Sum-rule bounds on the polarizability of HSGa

HSGa lies in the yz plane, with z pointing from S to Ga and H on the +y side. It has S–H = 1.36 Å, S–Ga = 2.33 Å and ∠HSGa = 90°. Ĥ is the Coulomb Hamiltonian of 8 electrons (40 more are frozen) in 8 orbitals: 16a′² 17a′² 6a″² 18a′² of Hartree–Fock (RHF) in aug-cc-pVDZ, and the 4 virtual combinations spanning their coupled response to an electric field along x. Its rounded integrals define a finite-basis problem, not the continuum one. Energies are in Eh, with totals counted from E(RHF) = −2321.374 Eh. The Fock levels are 16a′ −0.531 (49% on S), 17a′ −0.480 (55% on S), 6a″ −0.363 (93% on S), 18a′ −0.319 (63% on Ga), v₁ 0.040, v₂ 0.173, v₃ 0.241 and v₄ 0.300. Percentages are uncertified weights of orbitals on atoms and, below, of vectors in excitations i → a of the RHF determinant (only the largest are listed).

ψ is the lowest of 900 ¹A′ states (in Cs). An excited state n, at ω above it, has strength s = |⟨n|X|ψ⟩|², where X sums the electrons' coordinates. Bound α_xx = 2Σs/ω in atomic units, from the sums m_k = Σsωᵏ, which are expectation values in ψ, and a sharp floor under ω. Bounds are rounded outwards. Widths are taken from the printed bounds; other table entries, intermediate steps and diagnostics use unrounded values.

X takes ψ into 864 excited ¹A″ states, as 34% 6a″ → v₂, 18% 18a′ → v₁ and 14% 17a′ → v₁. The lowest (98% 18a′ → v₁) has ω ≥ Δ = 0.183. Both ψ and Δ come from an untimed diagonalization, and are then verified. The sums are m₀ = 8.92097, m₁ = 3.61704, m₂ = 1.62645 and m₃ = 0.794920. Putting every ω at Δ gives Unsöld's α_xx ≤ 2m₀/Δ = 17.842/0.183 ≈ 97.5. The mean is a₁ = m₁/m₀ = 0.40545, so by convexity α_xx ≥ 17.842/0.40545 ≈ 44.0. With the variance b₁² = m₂/m₀ − a₁² ≈ 0.01793, the worst case is a 2×2 matrix with elements a₁, b₁ and a* that has one level at Δ. That needs a* = 0.183 + 0.01793/(0.40545 − 0.183) ≈ 0.2636, so α_xx ≤ 17.842/(0.40545 − 0.01793/0.2636) ≈ 52.9. From m₃ the true element is a₂ ≈ 0.4417, and 17.842/(0.40545 − 0.01793/0.4417) > 48.8 is a lower bound again. In general the sums through m_2k fix k Lanczos steps, and α_xx = 2m₀/(a₁ − b₁²/(a₂ − b₂²/…)). As the derivatives of 1/ω alternate in sign, this is too low when cut off after a_k (Gauss), and too high when closed by the a* that puts a pole at Δ (Radau):
k | a_k | b_k | a* | α_xx ≥ | ≤ | width/middle
1 | 0.4055 | 0.1339 | 0.2636 | 44.0 | 52.9 | 18%
2 | 0.4417 | 0.2053 | 0.4195 | 48.8 | 50.6 | 3.6%
3 | 0.8806 | 0.6210 | 1.019 | 49.56 | 50.21 | 1.3%
4 | 1.166 | 0.3681 | 1.108 | 50.06 | 50.18 | 0.24%
5 | 1.483 | 0.7106 | 1.530 | 50.147 | 50.175 | 0.056%
6 | 2.103 | 0.8059 | 1.315 | 50.1653 | 50.1728 | 0.015%

The 6 steps take 4 ms. At k = 2, Gauss puts the rounded strengths 5.059 at 0.288 and 3.862 at 0.559, and Radau 1.528 at 0.183, 6.226 at 0.410 and 1.168 at 0.674. The uncertified spectrum's main lines are 1.23 at 0.183 (98% 18a′ → v₁), 2.56 at 0.351 (58% 17a′ → v₁) and 1.53 at 0.390 (58% 16a′ → v₁). Radau's pole at Δ gives 33% of its bound, and the real level 27% of α_xx. The upper side has 23% of the unrounded slack. The oscillator strengths sum to 2m₁ = 7.23, against 8 active electrons.

For comparison, coupled Hartree–Fock with all electrons and all of aug-cc-pVDZ gives α_xx = 52.1 (uncertified). At a frequency ν < 0.183, 2/ω becomes 1/(ω − ν) + 1/(ω + ν). At k = 6, the ν² coefficient of α_xx lies in [634.6, 637.3], and α_xx(ν) in:
ν | k = 1 | k = 2 | k = 6
0.055 | [44.8, 55.8] | [50.3, 52.8] | [52.218, 52.237]
0.11 | [47.5, 69.0] | [55.4, 62.5] | [60.77, 60.91]
0.16 | [52.1, 140.3] | [65.7, 110.5] | [98.0, 101.3]

Changing S–Ga from 2.33 Å, with new orbitals:
S–Ga | Δ | m₀ | a₁ | b₁ | α_xx at k = 1 | at k = 6
2.00 Å | 0.186 | 8.755 | 0.4115 | 0.152 | [42.5, 52.9] | [50.8039, 50.8108]
2.70 Å | 0.164 | 9.076 | 0.3949 | 0.120 | [45.9, 54.8] | [50.641, 50.659]
3.10 Å | 0.134 | 9.145 | 0.3783 | 0.113 | [48.3, 59.1] | [52.327, 52.359]
3.70 Å | 0.090 | 9.062 | 0.3518 | 0.116 | [51.5, 70.7] | [56.183, 56.202]

So α_xx is lower at 2.33 Å than at any other value shown.